Flux 0 or π in the infinite-U Hubbard model on the sawtooth chain

Spin-½ electrons move on an infinite one-dimensional lattice with sites A and B in each cell, and the operators c are projected so that no site is doubly occupied. Each cell's bonds, with the far end's cell offset in brackets, are of two types:
  α (base): A–A(1), with t = 1
  β (teeth): A–B, B–A(1), with t = 0.7
Coordination numbers are 4 for A, and 2 for B.

  H = −Σ_bonds t T_ij,

with T_ij = Σ_σ (c†_iσ c_jσ + h.c.) and n_i = n_i↑ + n_i↓. In a second model t has the opposite sign on A–B, in every cell. Which has the lower ground-state energy per site e, at n = 1/6, 1/4, 1/2, 2/3 and 3/4 electrons per site?

Bounds are rounded outwards (lower ones down, upper ones up). Gaps come from the printed numbers.

Only the product of signs around a ring matters. The mean diagonal element of the k-th power of the matrix −t_ij sums closed walks of k steps. For k = 2 to 5 it is 1.98, −1.47, 8.3606 and −12.152 in the first model, and 1.98, 1.47, 8.3606 and 12.152 in the second, so rings of three sites tell them apart.

Lower bounds come from Anderson's argument. In a symmetry-averaged state equivalent terms have equal means, so one cell of H − μ Σ n_i has the same mean as any cluster operator h with the same total coefficient for each type of term. That mean is at least the lowest level of h over all particle numbers. In the second model the symmetries may change signs of c, so within a type a hopping on a reversed bond counts with a minus sign. The coefficients are optimized on the sites A0 B0 A1 B1 A2, and then on A0 B0 A1 B1 A2 B2 A3 B3 A4, in 2 s a point. Sites are named by position, so B1 is site B of cell 1. Upper bounds are from matrix-product states of bond dimension up to 56. The gap between the two is given relative to the energy that the upper bound gains over uncorrelated sites, filled at random. These have energy 0.

For the first model at n = 1/2, with sites numbered from 1 as listed, the coefficients on five sites, at μ = 0.28, round to
  h = −(T_13 + T_35)/2 − 0.23(T_12 + T_45)/2 − 1.17(T_23 + T_34)/2 − 0.21(n_1 + n_5)/2 − 0.07 n_3 − 0.28(n_2 + n_4)/2.
With 0, 1, 2, … electrons the lowest levels are about 0.00, −1.25, −1.690, −1.688, −1.61, −0.56. The proved minimum gives e ≥ [−1.6896 + 0.28]/2 = −0.7048. A separate certificate, not shown, has less rounded coefficients, and its own minimum over all particle numbers gives −0.7045.

For the second, the coefficients on five sites, at μ = −0.339, round to
  h = −0.5 T_13 − 0.5 T_35 + 0.144 T_12 − 0.556 T_23 + 0.556 T_34 − 0.144 T_45 + 0.121 n_1 + 0.096 n_3 + 0.122 n_5 + 0.169 n_2 + 0.17 n_4.
The levels are about 0.00, −0.868, −0.869, −0.869, −0.58, 0.68. The proved minimum gives e ≥ [−0.8693 − 0.339]/2 ≥ −0.6042. A separate certificate with less rounded coefficients gives −0.6041.

The table's other lower bounds, including all those on 9 sites, come from separate certificates that are not shown. Unless stated otherwise, what follows uses the better lower bound in each row.
n | model | lower bound, 5 sites | lower bound, 9 sites | upper bound | gap
1/6 | first | −0.4535 | −0.4172 | −0.4039 | 3.3%
1/6 | second | −0.3334 | −0.3027 | −0.2936 | 3.1%
1/4 | first | −0.5823 | −0.5527 | −0.5333 | 3.6%
1/4 | second | −0.4219 | −0.4005 | −0.3901 | 2.7%
1/2 | first | −0.7045 | −0.6674 | −0.6492 | 2.8%
1/2 | second | −0.6041 | −0.5939 | −0.5888 | 0.87%
2/3 | first | −0.6346 | −0.5952 | −0.5733 | 3.8%
2/3 | second | −0.6045 | −0.5867 | −0.5708 | 2.8%
3/4 | first | −0.5664 | −0.5246 | −0.5037 | 4.1%
3/4 | second | −0.5605 | −0.5329 | −0.5170 | 3.1%

The second energy minus the first lies, at
  n = 1/6: between −0.3027 + 0.4039 = 0.1012 and −0.2936 + 0.4172 = 0.1236, so the first model is lower.
  n = 1/4: between −0.4005 + 0.5333 = 0.1328 and −0.3901 + 0.5527 = 0.1626, so the first model is lower.
  n = 1/2: between −0.5939 + 0.6492 = 0.0553 and −0.5888 + 0.6674 = 0.0786, so the first model is lower.
  n = 2/3: between −0.5867 + 0.5733 = −0.0134 and −0.5708 + 0.5952 = 0.0244, so these bounds do not decide. The trial energies differ by 0.0025.
  n = 3/4: between −0.5329 + 0.5037 = −0.0292 and −0.5170 + 0.5246 = 0.0076, so these bounds do not decide. The trial energies differ by −0.0133.
The 5-site bounds already decide n = 1/6, 1/4 and 1/2.